Confining the equilibrium size of ²A₁′ in three electrons on three charges 5/4 (equilateral triangle)

Three electrons move in the continuum around fixed point charges: X(1), X(2) and X(3) form an equilateral triangle of side R. In atomic units Ĥ = h₁ + h₂ + h₃ + 1/r₁₂ + 1/r₁₃ + 1/r₂₃ + C/R, with h = −∇²/2 − (5/4)/r_X(1) − (5/4)/r_X(2) − (5/4)/r_X(3). Here C/R is the centres' exact repulsion, so C is 3·(25/16)/1 = 4.6875. The point group is D3h, with X(1) at (0.58, 0, 0)R, X(2) at (−0.29, 0.50, 0)R and X(3) at (−0.29, −0.50, 0)R. E(R) is the lowest level in ²A₁′ (totally symmetric). Where is its minimum, with the shape held fixed?

Bounds are rounded outwards (lower ones down, upper ones up), and each chord's constant term comes from its rounded slope. Gaps and the percentage come from the printed numbers, and the gaps are rounded up.

At each size, h is replaced by certified lower bounds on its levels, and 1/r₁₂ by the smaller (Q r₁₂ Q)⁻¹ on a set Q of orbital pairs. That is Bazley's lower bound on E, and it also gives a ρ below the next level. A normalized ψ of K correlated Gaussians gives the upper bound λ, with residual r = (Ĥ − λ)ψ. For a shift c that makes Ĥ + c positive, (Ĥ − E)(Ĥ − ρ)/(Ĥ + c) ≥ 0. This weighted form of Temple's inequality puts E within the gap μ(ρ + c)/(ρ − λ) of λ, for a certified μ ≥ ⟨r|(Ĥ + c)⁻¹|r⟩, rounded up far enough to cover the rounding of λ. An uncertified scan with a small basis locates the well and guides the choice of sizes. At R = 1.65, where ρ = −2.004 and c = 8.66:

K | λ | weighted gap
16 | −1.994 | no bound
32 | −1.995 | no bound
64 | −1.996 | no bound

The well's lowest upper bound is U = −1.996, at R = 1.65. Other sizes, each with its own c, can do with fewer Gaussians where they lie well above that:

R | Bazley | ρ | K | λ | weighted gap | best lower bound L | seconds
0.8 | −1.3405 | −1.264 | 16 | −1.268 | 0.00319·11.877/0.004 ≤ 9.472 | −1.3405 | 13
1.3 | −1.9807 | −1.946 | 64 | −1.940 | no bound | −1.9807 | 34
1.65 | −2.0253 | −2.004 | 64 | −1.996 | no bound | −2.0253 | 35
2.2 | −1.9943 | −1.995 | 64 | −1.942 | no bound | −1.9943 | 31
2.5 | −1.9870 | −1.987 | 64 | −1.897 | no bound | −1.9870 | 29
2.8 | −1.9438 | −1.944 | 64 | −1.871 | no bound | −1.9438 | 28
3.8 | −1.9261 | −1.833 | 64 | −1.892 | 0.00166·6.034/0.059 ≤ 0.170 | −1.9261 | 49
5.5 | −1.8954 | −1.825 | 64 | −1.860 | 0.00109·6.123/0.035 ≤ 0.191 | −1.8954 | 40
8.5 | −1.8434 | −1.827 | 64 | −1.812 | no bound | −1.8434 | 28

Scaling lengths by R turns R²Ĥ into a kinetic energy plus R times a fixed potential, so R²E is concave and lies above its chords. Between sizes a and b, R²(E − U) is therefore at least its own chord less |U|(R − a)(b − R). Give each size with L > U the reach w = R√((L − U)/|U|), rounded down. By Cauchy–Schwarz, E stays above U between two sizes whose reaches add up to more than the step between them:

R | L − U | w | w + next w, against the step
0.8 | 0.6555 | 0.458 | 0.571 > 0.5
1.3 | 0.0153 | 0.113 | —
1.65 | −0.0293 | no reach | —
2.2 | 0.0017 | 0.0642 | 0.2312 ≤ 0.3
2.5 | 0.0090 | 0.167 | 0.619 > 0.3
2.8 | 0.0522 | 0.452 | 1.163 > 1
3.8 | 0.0699 | 0.711 | 1.941 > 1.7
5.5 | 0.1006 | 1.23 | 3.58 > 3
8.5 | 0.1526 | 2.35 | —

For small R, uniting the centres and dropping the electrons' repulsion (1s² 2s, charge 15/4) gives E ≥ −15.8203125 + 4.6875/R, which is at least −0.20 up to R = 0.3. Its reach there is 0.284, and 0.742 > 0.5 joins it to R = 0.8. Over R ≤ 8.5, then, E is lowest between R = 1.3 and 2.5 (±32%), which proves a local minimum. The chords there, rounded down to R²E ≥ 4.6996 − 6.1900R, 6.9018 − 7.5247R and 10.6342 − 9.2212R, keep E above −2.039, −2.051 and −1.999, so that minimum is in [−2.051, −1.996]. Reaching R = 8.5 from there costs at least 0.1526. The minimum is at least 0.292 above separated centres with one 1s electron on a charge 5/4, one 1s electron on another charge 5/4 and one 1s electron on another charge 5/4 (−25/32 − 25/32 − 25/32 = −2.34375). Bazley's bounds alone first exceed U at R = 1.3 and 2.2, going outwards.